Anisotropic two-photon Rabi model with a Stark term: lowest level of a sector

A doublet (σz = ±1, σ₊ = σ₋† = |↑⟩⟨↓|) couples to an untruncated oscillator a. In units of a's quantum,
H = a†a + 2.5σz + 0.5σz a†a + 0.3(a²σ₊ + a†²σ₋) + 0.2(a†²σ₊ + a²σ₋).
Enclose the lowest energy E among the states that H connects to |0,↓⟩ (no quanta).

Bounds are rounded outwards (lower ones down, upper ones up). Gaps, misses and percentage errors come from the printed numbers.

a²σ₊ annihilates |0,↓⟩, and a†²σ₊ and a†²σ₋ alternately generate |0,↓⟩, |2,↑⟩, |4,↓⟩, |6,↑⟩, |8,↓⟩, …. In this chain d(n) = ⟨n|H|n⟩ and β(n) = ⟨n−1|H|n⟩², counting sites from 0.
|4j,↓⟩: d(2j) = 4j − 2.5 − 0.5(4j) = 2j − 2.5, β(2j) = 0.09(4j)(4j−1).
|4j+2,↑⟩: d(2j+1) = (4j+2) + 2.5 + 0.5(4j+2) = 6j + 5.5, β(2j+1) = 0.04(4j+2)(4j+1).
Thus d = −2.5, 5.5, −0.5, 11.5, 1.5, 17.5, 3.5, 23.5, … and β = 0, 0.08, 1.08, 1.2, 5.04, 3.6, 11.88, 7.28, ….

For any weight q > 0, a link can lower the energy by at most qψ(n)² + (β/q)ψ(n−1)², by a completed square. So H ≥ diag R, with R(n) = d(n) − q(n) − β(n+1)/q(n+1) and q(0) = 0. The weights q(2j) = 0.4(4j) and q(2j+1) = 1.25(4j+2) give
R(2j) = 2j − 2.5 − 0.4(4j) − 0.032(4j+1) = 0.272j − 2.532,
R(2j+1) = 6j + 5.5 − 1.25(4j+2) − 0.225(4j+3) = 0.1j + 2.325.
So R = −2.532, 2.325, −2.26, 2.425, −1.988, … and E ≥ R(0) = −2.532.

Now keep sites 0 to 3 exact. Beyond site 3, R(n) ≥ R(4) = −1.988 ≥ x = −2.5109, so there the pivots of H − x, eliminated inwards by p(n) = d(n) − x − β(n+1)/p(n+1), are at least q(n). From q(4) = 3.2, rounding down:
p(3): 14.0109 − 5.04/3.2 → 12.4359
p(2): 2.0109 − 1.2/12.4359 → 1.9144
p(1): 8.0109 − 1.08/1.9144 → 7.4467
p(0): 0.0109 − 0.08/7.4467 → 0.0001
All are positive, so E ≥ −2.5109. The state ψ = (50, −2, 1) has Σψ² = 2505 and Σdψ² = −6250 + 22 − 0.5 = −6228.5, and the links subtract 2(100√0.08 + 2√1.08) ≥ 60.72, so ⟨H⟩ ≤ (−6228.5 − 60.72)/2505 ≤ −2.5106.

The coupling lowers the level by S = d(0) − E ≈ 0.0107. Each row is a separate certificate, whose pivots keep more digits than the worked ones.
last site kept | lower (pivots) | upper (chain cut there) | gap/S | time
1 | −2.51091 | −2.50998 | 0.087 | 3 ms
2 | −2.510772 | −2.510704 | 0.0064 | 3 ms
3 | −2.5107433 | −2.5107386 | 4.4e-4 | 4 ms
4 | −2.51074252 | −2.51074220 | 3.0e-5 | 4 ms
5 | −2.510742419 | −2.510742390 | 2.7e-6 | 3 ms

The bound −2.532 misses by 199% of S, of which 34% is ⟨R⟩ − R(0) and 66% the dropped squares. Uncertified, ⟨a†a⟩ ≈ 0.00460 and ⟨σz⟩ ≈ −0.997.

Second-order perturbation theory about site 0 gives −2.5 − 0.08/8 ≈ −2.5100000, which is too high by 6.9% of S. Fourth order adds (0.08/8²)(0.08/8 − 1.08/2) ≈ −0.0006625, and the sum, −2.5106625, is too high by 0.75% of S. Without the odd links (rotating-wave approximation) the lowest level is the unpaired |0,↓⟩, at −2.5, which is too high by 100% of S.

With the couplings scaled by λ, new round weights, and the miss and S taken from each row's upper bound:
λ | bound from the least R | E | its miss/S
0.25 | −2.502000 | [−2.500628, −2.500627] | 219%
0.5 | −2.50800 | [−2.50255, −2.50254] | 215%
1.5 | −2.6125 | [−2.5271, −2.5270] | 317%